Three bosons in a tilted box with a barrier, in one dimension

Three bosons (ħ = m = 1) move in the continuum between hard walls at x = ±5, in the potential v(x) = 0.2x + 4χ[0.75, 1.25], where χ is 1 on its interval and 0 elsewhere. They have the Rydberg-dressed repulsion w(r) = 1/[1 + (r/2)⁶]. E is the lowest level, and E′ the second level.

Bounds, including those on one-particle levels, are rounded outwards (lower ones down, upper ones up). Gaps come from the printed numbers.

The lowest one-particle levels are:
orbital | free wavenumber | energy to first order in v | certified at least
1 | (1/10)π | 0.049 + 0.361 | −0.365
2 | (1/5)π | 0.197 + 0.139 | 0.160
3 | (3/10)π | 0.444 + 0.140 | 0.779
4 | (2/5)π | 0.790 + 0.351 | 0.882
Dropping w gives E ≥ −3 × 0.365 = −1.095.

A preliminary trial state gives E ≤ 0.89. Bazley's inequality w ≥ P[P(w + c)⁻¹P]⁻¹P − c holds for any projection P and shift c > 0. If P keeps the orbital products with energy under the cutoff 0.89 + 3c, all others stay at or above 0.89, and a finite matrix gives the bound. Projected singly, the pairs in the orbitals (1,1,1), even or odd under exchange, would trade means for harmonic means:
pair | number | ⟨w⟩ | 1/⟨1/(w + 0.15)⟩ − 0.15
(1,1) even | 3 | 0.856 | 0.693
First order is about −1.095 + 3 × 0.856 ≈ 1.473. The cutoff 1.34 keeps 14 states and gives 0.843. The best trial state's main configurations in the first eight orbitals have these uncertified weights.
orbitals | energy | in that matrix's lowest state | in the best trial state
(1,1,3) | −2 × 0.365 + 0.779 = 0.049 | 0.4670 | 0.4568
(1,1,4) | −2 × 0.365 + 0.882 = 0.152 | 0.1872 | 0.2233
(1,1,1) | −3 × 0.365 = −1.095 | 0.1221 | 0.1101
(1,1,2) | −2 × 0.365 + 0.160 = −0.570 | 0.1063 | 0.0959
(2,2,4) | 2 × 0.160 + 0.882 = 1.202 | 0.0300 | 0.0234
(1,2,4) | −0.365 + 0.160 + 0.882 = 0.677 | 0.0248 | 0.0200
(1,2,2) | −0.365 + 2 × 0.160 = −0.045 | 0.0278 | 0.0194
all others | – | 0.0348 | 0.0511

Rayleigh–Ritz gives upper bounds, and gaps are relative to w's effect, 1.98.
c | cutoff | states | lower | upper | gap | time
0.15 | 1.34 | 14 | 0.843 | 0.904 | 3.1% | 40 ms
0.7 | 2.99 | 38 | 0.872 | 0.885 | 0.66% | 50 ms
2 | 6.89 | 140 | 0.88096 | 0.88165 | 0.035% | 70 ms
5 | 15.89 | 500 | 0.88136 | 0.88149 | 0.0066% | 0.19 s
10 | 30.89 | 1376 | 0.881386 | 0.881472 | 0.0043% | 1.5 s
So 0.881386 ≤ E ≤ 0.881472. The trial state has ⟨Σw⟩ ≈ 0.899 and largest natural occupations 2.323, 0.506, 0.160, 0.010.

The same method encloses the other states.
state | bound without w | main orbitals and weight | lower | upper | minus E
second level | −0.570 | (1,1,4), 39% | 0.967847 | 0.967877 | [0.086375, 0.086491]
third level | −0.045 | (1,2,4), 37% | 1.379274 | 1.379356 | [0.497802, 0.497970]

Other repulsions give:
w | E | E′ − E
0.1/[1 + (r/2)⁶] | [−0.83911, −0.83909] | [0.50823, 0.50829]
0.25/[1 + (r/2)⁶] | [−0.47428, −0.47425] | [0.48531, 0.48539]
0.5/[1 + (r/2)⁶] | [0.07601, 0.07605] | [0.43563, 0.43578]
1.5/[1 + (r/2)⁶] | [1.18666, 1.18677] | [0.42958, 0.42988]